Lowest level of a polyomino of 17 squares with free, hard and attractive walls

· · · · A ·
B C · D E F
G H I J K ·
L M N O P ·
· Q · · · ·

In the union of these 17 unit squares, a particle has the energy ∫|∇ψ|² + ∮αψ², so that ∂ψ/∂n + αψ = 0 on the boundary. Here α = −1.5 along the top of D and the right of F; α = ∞ (hard, ψ = 0) along the bottom of Q, the top of I and the top of F; and α = 0 (free, or Neumann) on every other wall. Bound the lowest eigenvalue λ, in the continuum, and decide its sign. Also bound s = ∫ψ² over the walls with α = −1.5, for the normalized ground state.

Bounds are rounded outwards (lower ones down, upper ones up). Gaps and the bounds on s come from the printed numbers.

Along a straight run of squares, the energy per unit probability is at least the lowest level of an interval with the same length and end coefficients.

direction | runs | length | α at the ends | level ≥
along x | A, Q | 1 | 0, 0 | 0
along x | BC | 2 | 0, 0 | 0
along x | DEF | 3 | −1.5, 0 | −2.252
along x | GHIJK, LMNOP | 5 | 0, 0 | 0
along y | AEKP | 4 | 0, 0 | 0
along y | BGL | 3 | 0, 0 | 0
along y | CHMQ | 4 | 0, ∞ | 0.154
along y | DJO | 3 | −1.5, 0 | −2.252
along y | F | 1 | 0, ∞ | 2.467
along y | IN | 2 | 0, ∞ | 0.616

No square's two runs are cheaper than D's, so slicing gives λ ≥ −4.504.

From above, try a piecewise bilinear ψ with these corner values:

 ·  ·  ·  ·  2  4  ·
 0  0  0 20  7  0  0
 0  0  0  0  4  2  2
 0  0  0  1  1  2  ·
 0  0  0  1  1  1  ·
 ·  0  0  ·  ·  ·  ·

Summed over A to Q, ∫|∇ψ|² = (120 + 0 + 0 + 1204 + 148 + 24 + 0 + 0 + 4 + 46 + 24 + 0 + 0 + 6 + 0 + 4 + 0)/6 = 790/3 and ∫ψ² = (420 + 0 + 0 + 2692 + 448 + 48 + 0 + 0 + 4 + 100 + 192 + 0 + 0 + 12 + 36 + 58 + 0)/36 = 2005/18. The integral of ψ² is 593/3 where α = −1.5. So λ ≤ −597/2005 ≤ −0.2977.

Hersch's method gives each shared edge its own number p, and adds p∫ψ² over that edge to the energy on one side and −p∫ψ² on the other, which changes nothing in total. Each square then separates into intervals with these Robin coefficients at their ends (α at walls), and λ is at least the lowest square's level. The table gives each interval's two coefficients and its ground state, with rounded constants and coordinates measured within the square, and adds up the exact levels, each rounded down.

square | x ends: ground state | y ends: ground state | level ≥
A | (0, 0): 1 | (−0.8, 0): cosh(1.03(1−y)) | −1.066
B | (0, −0.6): cosh(0.861x) | (−0.4, 0): cosh(0.678(1−y)) | −0.742 − 0.460 = −1.202
C | (0.6, 0): cos(0.705(1−x)) | (−1.1, 0): cosh(1.28(1−y)) | 0.497 − 1.647 = −1.150
D | (0, 1.6): cos(1.01x) | (1.6, −1.5): sinh(1.49y + 1.7) | 1.016 − 2.235 = −1.219
E | (−1.6, 1.3): cosh(1.61(1−x) + 1.1) | (0.9, 0.8): cos(1.22y − 0.64) | −2.605 + 1.482 = −1.123
F | (−1.3, −1.5): cosh(1.90x − 0.84) | (0, ∞): cos(πy/2) | −3.620 + 2.467 = −1.153
G | (0, −1): cosh(1.20x) | (−0.1, 0.4): cos(0.486y + 0.20) | −1.440 + 0.236 = −1.204
H | (1, −1.1): cosh(1.11x + 1.5) | (−0.5, 1.1): sin(0.204(1−y) + 0.18) | −1.239 + 0.041 = −1.198
I | (1.1, −2.3): cosh(2.32x + 0.52) | (1.1, ∞): sin(2.06(1−y)) | −5.364 + 4.247 = −1.117
J | (2.3, 0.3): sin(1.29x + 0.51) | (0.8, −1.6): cosh(1.64y + 0.53) | 1.660 − 2.696 = −1.036
K | (−0.3, 0): cosh(0.577(1−x)) | (1, −0.9): sinh(0.881y + 1.4) | −0.333 − 0.776 = −1.109
L | (0, −0.9): cosh(1.12x) | (0, 0.1): cos(0.311y) | −1.247 + 0.096 = −1.151
M | (0.9, −1.6): cosh(1.64x + 0.62) | (1.3, 0.5): cos(1.21y − 0.82) | −2.676 + 1.468 = −1.208
N | (1.6, −0.3): sin(0.752x + 0.44) | (0, −1.1): cosh(1.28y) | 0.565 − 1.647 = −1.082
O | (0.3, −0.3): exp(0.3x) | (0, −0.8): cosh(1.03y) | −0.090 − 1.066 = −1.156
P | (0.3, 0): cos(0.522(1−x)) | (0, −1): cosh(1.20y) | 0.272 − 1.440 = −1.168
Q | (0, 0): 1 | (∞, −1.3): sinh(0.978y) | −0.956

Hence λ ≥ −1.219, set by D. Subdividing tightens this. Each row below uses the optimal p on its grid for the lower bound, and Rayleigh–Ritz with piecewise biquadratic functions for the upper one. The best trial state's kinetic energy is 2.87. Graded parts grow as 1:3:5:… from both ends.

parts per side | numbers p | functions | lower | upper | gap/kinetic energy | time
1 | 22 | 84 | −1.192 | −0.753 | 15% | 6 ms
2 equal | 112 | 306 | −1.080 | −0.840 | 8.4% | 20 ms
4 graded | 496 | 1158 | −0.990 | −0.894 | 3.3% | 40 ms
8 graded | 2080 | 4494 | −0.949 | −0.911 | 1.3% | 0.1 s
16 graded | 8512 | 17694 | −0.932 | −0.916 | 0.56% | 0.7 s

The attraction pulls λ below zero, which the bilinear trial state is the first to prove.

If α = −1.5 is changed to β, the old ground state shows that the new level is at most −0.916 + (β + 1.5)s.

β | lower | upper | hence
−2.25 | −3.494 | −3.481 | s ≤ 3.44
−1.65 | −1.342 | −1.322 | s ≤ 2.84
−1.35 | −0.591 | −0.567 | s ≥ 2.16
−0.75 | 0.163 | 0.185 | s ≥ 1.43

The best biquadratic trial state has s = 2.52, with 98.9% along the top of D and 1.1% along the right of F.